The saturation field of the spin-(1, 3/2) Heisenberg chain with single-ion anisotropy and biquadratic exchange

Each cell n ∈ ℤ has spins aₙ and bₙ of lengths 1 and 3/2 (ħ = 1), and

H = H₀ − h Sᶻ_total, with H₀ = Σₙ [aₙ·bₙ + bₙ·aₙ₊₁ − (aᶻₙ)² − (bᶻₙ)² − 0.2 [(aₙ·bₙ)² + (bₙ·aₙ₊₁)²]].

Bracket h_sat, the least h at which the polarized state is a ground state.

Bounds and percentage ranges are rounded outwards (lower ends down, upper ends up), but values after ≈ are rounded to the nearest. Excesses come from the printed numbers.

The polarized state has ⟨H₀⟩ = 2 × 3/2 − 1 − 9/4 − 2 × 0.2 × 9/4 = −1.15 per cell. A magnon (one spin lowered by a step) of momentum k costs an eigenvalue of h + T, where the Hermitian matrix T has

T_aa = −1.7, T_bb = 0.2, T_ab = 0.45√6 (1 + e^(−ik)).

With u = cos k, det(h + T) = h² − 1.5h − 2.43u − 2.77. This is h² − 1.5h − 5.2 at k = 0 and (h − 1.7)(h + 0.2) at k = π. Over all k, the largest root in h occurs at k = 0. Below it a magnon lowers the energy, so h_sat ≥ h₁ = (15 + √2305)/20 ≈ 3.15052.

N magnons that change H₀ by E prove h_sat ≥ −E/N. A site named twice is lowered twice. On Bloch sums of the magnon pairs a₁a₁, a₁b₁, b₁b₁ and b₁a₂ with momentum 0, H₀ changes by [[−6.6, 0.65√6, −0.4√3, 0.65√6], [0.65√6, −1, 1.1√2, 0], [−0.4√3, 1.1√2, −2, 1.1√2], [0.65√6, 0, 1.1√2, −1]], with lowest level at most −7.7543, so h_sat ≥ 3.8771, above h₁. Each row below limits the span from the first magnon to the last, in sites ordered a₁, b₁, a₂, …, which cramps the larger N.

N | greatest span | states | momentum | mean span | h_sat ≥ | above h₁?
2 | 48 | 98 | 0 | 0.3 | 3.9563 | yes
3 | 24 | 649 | 0 | 7.0 | 3.6896 | yes
4 | 12 | 884 | 0 | 6.9 | 3.9401 | yes
5 | 8 | 856 | 0 | 5.8 | 3.7262 | yes
6 | 6 | 605 | 0 | 4.4 | 3.7344 | yes

The two magnons favour a₁a₁ (72%), a₁b₁ (8.6%) and b₁a₂ (8.6%), with the rest spread over other configurations.

From above, H is the sum of the translates of

K = a₁·b₁ + b₁·a₂ − (1/2) [(aᶻ₁)² + (aᶻ₂)²] − (bᶻ₁)² − (1/5) [(a₁·b₁)² + (b₁·a₂)²] − h[(1/2) (aᶻ₁ + aᶻ₂) + bᶻ₁],

whose polarized state lies below all its states with 1, 2, 3 and 4 magnons beyond h ≈ 3.151, 4.0862, 3.634 and 3.692 respectively (no larger number needs more than the highest of these), so h_sat ≤ 4.087. Longer runs of sites, and added terms that cancel between translates, give these upper bounds:

best cluster tried of each length | equal shares | best terms added | excess over 3.9563 | time
a₁b₁a₂ | 4.087 | 4.087 | 3.3% | 0.06 s
a₁…b₂ | 5.937 | 4.020 | 1.6% | 0.1 s
a₁…a₃ | 5.550 | 3.980 | 0.60% | 0.3 s
a₁…b₃ | 4.960 | 3.969 | 0.32% | 6 s

So 3.9563 ≤ h_sat ≤ 3.969, which exceeds h₁ by 25.5 to 26.0%. The lower bound comes from the row with N = 2 and greatest span 48, and the upper from the row a₁…b₃, by separate certificates that are not printed.

With coupling g on (aₙ·bₙ)² + (bₙ·aₙ₊₁)², and 2, 3 and 4 magnons kept within spans of only 32, 16 and 10 sites, which can understate or hide their binding:

g | h₁ | reached at | from 2 to 4 magnons | best upper bound on a₁…a₃
−0.1 | (35 + √10185)/40 ≈ 3.3980 | k = 0 | 3.7072 (N = 2) | 3.7441
−0.3 | (25 + √8305)/40 ≈ 2.9033 | k = 0 | 4.2329 (N = 2) | 4.2476
−0.4 | (5 + √465)/10 ≈ 2.6564 | k = 0 | 4.5225 (N = 2) | 4.5321
−0.6 | (5 + √1465)/20 ≈ 2.1638 | k = 0 | 5.1227 (N = 2) | 5.1270
−0.8 | √70/5 ≈ 1.6733 | k = 0 | 5.7385 (N = 2) | 5.7405